Weighted Anderson clusters for the spin-(½, 1, 1, ½) Heisenberg chain of linked three-pointed stars

Each cell n ∈ ℤ has spins aₙ, bₙ, cₙ and dₙ of lengths ½, 1, 1 and ½ (ħ = 1), and

H = Σₙ [aₙ·bₙ + bₙ·cₙ + bₙ·dₙ + dₙ·aₙ₊₁].

Bound the ground-state energy per cell, e, by sharing each coupling among its copies in a finite cluster, equally and then optimally.

Gaps and percentage ranges come from the printed, rounded bounds, and the ranges are rounded outwards (lower ends down, upper ends up).

If the translates of K add up to H, then e is at least K's lowest level. All bounds are verified and rounded outwards. On the consecutive sites a₁, b₁, c₁, d₁, a₂ (written a₁…a₂), equal shares give

K = a₁·b₁ + b₁·c₁ + b₁·d₁ + d₁·a₂.

The sectors of K begin at −3.5183 for total spin ½ (6 multiplets), −2.860 for 3/2 (7), −0.816 for 5/2 (4) and 2.25 for 7/2 (1). The lowest is a root of 64λ³ + 400λ² + 716λ + 355. So e ≥ −3.519.

On a₁…b₂, equal shares give

K = (1/2) (a₁·b₁ + a₂·b₂) + b₁·c₁ + b₁·d₁ + d₁·a₂.

The sectors of K begin at −3.254 for total spin ½ (13 multiplets), −3.41501 for 3/2 (17), −2.359 for 5/2 (12), −0.545 for 7/2 (5) and 2.25 for 9/2 (1). So e ≥ −3.416.

The lowest multiplet has ⟨a₁·b₁⟩ = −0.55 and ⟨a₂·b₂⟩ = −0.75. To first order, moving part of a positive coupling to a copy with a higher mean raises the level. Optimizing and rounding gives

K = 0.6 a₁·b₁ + 0.4 a₂·b₂ + b₁·c₁ + b₁·d₁ + d₁·a₂.

The sectors of K begin at −3.250 for total spin ½, −3.402 for 3/2, −2.440 for 5/2, −0.588 for 7/2 and 2.25 for 9/2. So e ≥ −3.402. This cluster's −3.401 in the table below uses the shares before rounding.

Matrix-product states of bond dimension χ give e ≤ −3.137 (χ = 2), −3.320 (χ = 4), −3.341 (χ = 8) and −3.343 (χ = 16 to 48). For 11 of the 23 clusters tried, picked by their results, the table has the lower bound with equal shares, that level's total spin, and the bound with optimized shares. A gap is the distance to −3.343 as a fraction of |e| ≈ 3.343.

cluster | spins | states | equal shares | total spin | gap | optimized | gap | time
a₁…a₂ | 5 | 72 | −3.519 | ½ | 5.3% | −3.519 | 5.3% | 0.01 s
d₁…a₃ | 6 | 144 | −3.468 | 0 | 3.7% | −3.468 | 3.7% | 0.01 s
a₁…b₂ | 6 | 216 | −3.416 | 3/2 | 2.2% | −3.401 | 1.7% | 0.03 s
c₁…d₂ | 6 | 216 | −3.519 | degenerate | 5.3% | −3.519 | 5.3% | 0.01 s
b₁…c₂ | 6 | 324 | −3.610 | 0 | 8.0% | −3.610 | 8.0% | 0.01 s
d₁…b₃ | 7 | 432 | −3.538 | 1 | 5.8% | −3.392 | 1.5% | 0.04 s
c₁…b₃ | 8 | 1296 | −3.538 | degenerate | 5.8% | −3.392 | 1.5% | 0.06 s
d₁…d₃ | 9 | 2592 | −3.433 | ½ | 2.7% | −3.378 | 1.0% | 0.1 s
b₁…b₃ | 9 | 3888 | −3.504 | 1 | 4.8% | −3.373 | 0.90% | 0.2 s
a₁…b₃ | 10 | 7776 | −3.412 | ½ | 2.1% | −3.370 | 0.81% | 0.3 s
d₁…b₄ | 11 | 15552 | −3.459 | 1 | 3.5% | −3.364 | 0.63% | 0.9 s

So −3.364 ≤ e ≤ −3.343. The lower bound comes from the row d₁…b₄, whose shares are listed below. Optimized, a₁…b₂ already beats the −3.412 of ten spins with equal shares. The cluster b₁…c₂, which cuts a₁·b₁ on the left and b₂·d₂ on the right, leaves an optimized gap of 0.267, which is 4.6 times the 0.058 of a₁…b₂, which cuts d₀·a₁ on the left and b₂·c₂, b₂·d₂ on the right. On d₁…d₃ optimizing gains 0.055. With the rest kept equal, reweighting aₙ·bₙ alone recovers 2% of the unrounded gain; bₙ·cₙ alone, 18%; bₙ·dₙ alone, 20%; dₙ·aₙ₊₁ alone, 29% (separate gains need not add up).

On d₁…b₄, the rounded shares below, listed from left to right, prove e ≥ −3.364. At the optimum, some state of the lowest level gives all copies of a term one mean. The means are uncertified.

term | copies' means at equal shares | new shares | common mean at the optimum | trial state
aₙ·bₙ | −0.43, −0.50, −0.92 | 0.22, 0.66, 0.12 | −0.615 | −0.596
bₙ·cₙ | −1.72, −1.64 | 0.32, 0.68 | −1.663 | −1.681
bₙ·dₙ | −0.66, −0.74 | 0.43, 0.57 | −0.617 | −0.596
dₙ·aₙ₊₁ | −0.65, −0.46, −0.25 | 0.05, 0.6, 0.35 | −0.468 | −0.472

The classical energy is −2.25, so fluctuations deepen it by 48.5 to 49.6%. Linear spin-wave theory gives −3.2632, above [−3.364, −3.343].

With coupling J on dₙ·aₙ₊₁, the cluster a₁…b₂ has these rounded best shares. The upper bounds use χ ≤ 16.

J | equal-share bound | shares of aₙ·bₙ | e ≥ | e ≤
0.25 | −3.200 | 0.9, 0.1 | −3.081 | −3.058
0.5 | −3.248 | 0.75, 0.25 | −3.180 | −3.136
1.5 | −3.660 | 0.5, 0.5 | −3.660 | −3.602
2 | −3.952 | 0.4, 0.6 | −3.946 | −3.894